Ground state of 6 logarithmic charges on the real line beside 1 fixed charge

6 classical unit charges move on the real line, with the pair energy −ln|x − x′|. Each also has the energy U(x) = x²/2 − 3x − (1/2) ln|x|, from a displaced harmonic trap and a charge 1/2 fixed at 0. Find the lowest energy E₀, and how many charges lie on each side of 0.

Bounds, including the cost of any other n, are rounded outwards (lower ones down, upper ones up). Gaps come from the printed bounds.

With the order fixed, and the number n of charges left of 0, every term is convex, so the energy lies above its tangent plane and a stationary point is that sector's minimum. Following Stieltjes, let y = Π(x − x_i). The force on x_i from the other mobile charges is y″/(2y′), and must equal U′ = x − 3 − (1/2)/x. So xy″ + (−2x² + 6x + 1)y′ vanishes at all 6 zeros of y, and is a multiple of y. The leading power fixes the factor as −12x + λ, with λ still free.

Moving −12xy to the left leaves a tridiagonal eigenvalue problem for λ:
1 ↦ 12x
x ↦ 10x² + 6x + 1
x² ↦ 8x³ + 12x² + 4x
x³ ↦ 6x⁴ + 18x³ + 9x²
x⁴ ↦ 4x⁵ + 24x⁴ + 16x³
x⁵ ↦ 2x⁶ + 30x⁵ + 25x⁴
x⁶ ↦ 36x⁶ + 36x⁵
The leading minors of λ minus this matrix, by the three-term recursion, are
λ
λ² − 6λ − 12
λ³ − 18λ² + 20λ + 144
λ⁴ − 36λ³ + 272λ² + 216λ − 1728
λ⁵ − 60λ⁴ + 1040λ³ − 4584λ² − 8832λ + 27648
λ⁶ − 90λ⁵ + 2740λ⁴ − 32184λ³ + 101488λ² + 271008λ − 656640
λ⁷ − 126λ⁶ + 5908λ⁵ − 126504λ⁴ + 1185232λ³ − 3052512λ² − 9777024λ + 21648384

The last has 7 real roots. Each gives a y with a different n, as isolating its zeros in interval arithmetic shows, so every sector is covered. Σx and E use the unrounded zeros.
λ | Σx | zeros | n | E, at least
−2.577 | 19.289 | 0.986, 1.916, 2.774, 3.619, 4.498, 5.495 | 0 | −31.723987
1.788 | 17.106 | −0.286, 1.614, 2.566, 3.458, 4.367, 5.387 | 1 | −30.2215
8.074 | 13.963 | −0.655, −0.129, 2.183, 3.188, 4.157, 5.218 | 2 | −26.0061
15.715 | 10.143 | −0.979, −0.397, −0.077, 2.758, 3.854, 4.985 | 3 | −18.6695
24.43 | 5.785 | −1.269, −0.669, −0.274, −0.053, 3.388, 4.663 | 4 | −7.9352
34.063 | 0.969 | −1.534, −0.927, −0.498, −0.204, −0.039, 4.171 | 5 | 6.4649
44.508 | −4.254 | −1.779, −1.17, −0.724, −0.39, −0.16, −0.03 | 6 | 24.8665
Each sector attains its E, so −31.723987 ≤ E₀ ≤ −31.723986, with n = 0. Any other n costs at least 1.5 more. For n = 0, y ≈ x⁶ − 19.29x⁵ + 148.1x⁴ − 575.6x³ + 1184x² − 1208x + 468.9.

Cluster bounds, for comparison. Averaging over all subsets of m charges, E is 30/(m(m − 1)) times the mean energy of a subset in the weaker field tU, with t = (m − 1)/5. The same equation gives a subset's minimum. The last column is the gap per pair, relative to the unit coupling.
m | t | best positions | minimum | factor | lower bound | gap
2 | 1/5 | 1.669, 4.736 | −2.64892 | 15 | −39.734 | 53%
3 | 2/5 | 1.347, 3.192, 5.087 | −7.16286 | 5 | −35.815 | 27%
4 | 3/5 | 1.175, 2.54, 3.853, 5.279 | −13.53567 | 5/2 | −33.840 | 14%
5 | 4/5 | 1.065, 2.165, 3.195, 4.239, 5.404 | −21.73055 | 3/2 | −32.596 | 5.8%